A moment bootstrap for the Hubbard model on the rectangular lattice at n = 1

Spin-½ electrons move on an infinite two-dimensional lattice. The bond vectors, in the lattice basis, are of two types:
  α (chains): (1,0), with t = 1
  β (between chains): (0,1), with t = 0.7
Each site has four bonds.

  H = −Σ_bonds t T_ij + Σ_sites (U/2) q_i²,

with T_ij = Σ_σ (c†_iσ c_jσ + h.c.) and q_i = n_i − 1. Here U = 2. There is n = 1 electron per site, and e is the ground-state energy per site. Which families of operators raise the lower bound on e most?

Bounds on e are rounded outwards (lower ones down, upper ones up). Gaps and percentages come from the rounded bounds.

For any operators O_a, the matrix ⟨O_a† O_b⟩ is positive semidefinite. The expectation values (moments) of a ground state averaged over the symmetries of H, particle–hole included, obey this. So the least energy of all symmetric moments that do, and that have the given density, is a lower bound, which a sum of squares certifies. Sites are named by position, so 10 is the site at (1,0). The equation of motion
  [c↑(11), H] = −[c↑(01) + c↑(21)] − 0.7 [c↑(10) + c↑(12)] + 2(n↓(11) − ½) c↑(11)
suggests which O to try.

Positive density matrices on single bonds, kept throughout, give e ≥ −2.9366. At that optimum the amplitudes g = ⟨c†_i↑ c_j↑⟩ around a site have Σg² = 4 × 0.4947² ≈ 0.979, above Pauli's limit ⟨n↑⟩(1 − ⟨n↑⟩) = 0.500 × 0.500 ≈ 0.250. Operators are taken from windows: those of radius 0 to 2, counted in bonds, around the sites 00 10 20 hold 3, 11 and 23 sites. Taking as O every c_i and c†_i in the largest window gives −1.4229. That optimum has Σg² = 2 × 0.260² + 2 × 0.162² ≈ 0.188. The site is empty, spin up, spin down or doubly occupied with probabilities 0.0366, 0.4634, 0.4634 and 0.0366, for which Cauchy–Schwarz allows 0.4634(√0.0366 + √0.0366)² ≈ 0.068, so no state has these moments. Adding b_iσ = (2n_i,−σ − 1)c_iσ gives −1.1047. With windows of radius 0, 1 and 2 this bound is −2.3583, −1.1686 and −1.1047.

Upper bounds come from trial states. Uncorrelated sites, filled at random so as to minimize just the on-site terms, have energy 0. A Hartree–Fock state in a doubled cell (local spins up to 0.19, hardly any net spin) gives e ≤ −0.9485. Separate strips holding 7/8 of the bonds, in matrix-product states of bond dimension 120, give e ≤ −0.8820. A gap is the distance from a lower bound to −0.9485, relative to the energy 0.9485 gained over the uncorrelated sites.

Each round now tries every remaining family and keeps the best. One-site operators fill the window of radius 2, and the others that of radius 1, which has 14 bonds. Here a pair i, j is a bond; l is two bonds from i; S is the spin. Adjoints and all spin components are included. The 4-site ρ is the density matrix of the sites 00 01 10 11. A ground state also has ⟨[H, O]⟩ = 0, which is tried for number-conserving O of low degree whose equation needs no new moments. Each entry is the rise of the rounded lower bound, in percent of the distance 0.1562 from −1.1047 to the upper bound, and 0 stands for anything under 0.05.
family | new moments at first | round 1 | round 2 | round 3 | round 4 | round 5 | round 6
{n_i, n_i², S_i, c†_i c_j} | 157 | 0 | 0 | 0 | 0.1 | 0 | 0
{c_i c_i, c_i c_j} | 58 | 0 | 0 | 0 | 0 | 0 | 0
q_i c_j | 76 | 2.6 | 0.5 | 0.6 | kept | kept | kept
S_i c_j | 98 | 9.9 | kept | kept | kept | kept | kept
c†_i c_j c_j | 75 | 0.7 | 0.2 | 0.3 | 2.0 | kept | kept
S_i S_j | 48 | 0 | 0 | 0 | 0 | 0 | 0
q_i q_j | 20 | 0 | 0 | 0 | 0 | 0 | 0
S_i c_l | 178 | 6.3 | 5.2 | kept | kept | kept | kept
S_i S_l | 94 | 0 | 0 | 0 | 0 | 0 | 0
4-site ρ | 160 | 0 | 0.4 | 0.1 | 0.1 | 0.3 | 0.2
⟨[H, O]⟩ = 0 | 0 | no equations | no equations | no equations | no equations | 1.1 | kept
Once q_i c_j is in, the gain from c†_i c_j c_j grows from 0.3% to 2.0%. Once c†_i c_j c_j is in, the gain from ⟨[H, O]⟩ = 0 grows from 0% to 1.1%. Most of what q_i c_j offered in round 1 is also supplied by S_i c_j.

In the ladder each row adds to those above it. The last columns are some uncertified means at one optimum. Sums and limits use their unrounded values.
added | moments | largest matrix | seconds for this solve alone | lower bound | gap | q_i² | T_ij on α | T_ij on β | S_i·S_j on α | S_i·S_j on β | Σg² | its Cauchy–Schwarz limit
bonds only | 13 | 4 | <0.1 | −2.9366 | 210% | 0.427 | 1.979 | 1.979 | −0.430 | −0.430 | 0.979 | 0.245
c_i | 22 | 23 | <0.1 | −1.4229 | 50% | 0.073 | 1.042 | 0.649 | −0.695 | −0.522 | 0.188 | 0.068
b_i | 44 | 46 | <0.1 | −1.1047 | 16% | 0.309 | 1.035 | 0.541 | −0.359 | −0.246 | 0.170 | 0.213
S_i c_j | 142 | 74 | 0.1 | −1.0893 | 15% | 0.340 | 1.050 | 0.542 | −0.190 | −0.070 | 0.175 | 0.225
S_i c_l | 394 | 114 | 0.6 | −1.0811 | 14% | 0.351 | 1.061 | 0.529 | −0.182 | −0.050 | 0.176 | 0.228
q_i c_j | 555 | 142 | 0.8 | −1.0802 | 14% | 0.352 | 1.061 | 0.530 | −0.181 | −0.050 | 0.176 | 0.228
c†_i c_j c_j | 750 | 170 | 2 | −1.0771 | 14% | 0.355 | 1.058 | 0.534 | −0.180 | −0.053 | 0.176 | 0.229
⟨[H, O]⟩ = 0 | 750 | 170 | 1 | −1.0754 | 13% | 0.361 | 1.063 | 0.534 | −0.178 | −0.049 | 0.177 | 0.231
4-site ρ | 876 | 170 | 2 | −1.0751 | 13% | 0.362 | 1.064 | 0.532 | −0.179 | −0.047 | 0.177 | 0.231
all the others at once | 1431 | 170 | 4 | −1.0751 | 13% | 0.362 | 1.064 | 0.532 | −0.179 | −0.047 | 0.177 | 0.231
A spin with four neighbours has Σ_j S_i·S_j ≥ −1.5. In the row 'b_i', a site holds a spin with probability 0.692, which allows −1.038, yet the sum is −1.208. The later rows respect this to 0.01.

From the bound −1.0751 after round 6, leaving out c_i costs 0.1924; b_i costs 0.0859; S_i c_j costs 0.0119; S_i c_l costs 0.0051; c†_i c_j c_j costs 0.0049; q_i c_j costs 0.0043; ⟨[H, O]⟩ = 0 costs 0.0016; 4-site ρ costs 0.0003.

The gap 0.1266 of the best bound splits among the terms of H by the difference of their uncertified means:
term | coefficient per site | mean in the bound | in the best trial state | part of the gap
q_i² | 1 | 0.3616 | 0.4273 | 0.066
T_ij on α bonds | −1 | 1.0642 | 1.0290 | 0.035
T_ij on β bonds | −0.7 | 0.5320 | 0.4954 | 0.026

Result: −1.0751 ≤ e ≤ −0.9485, a gap of 13%.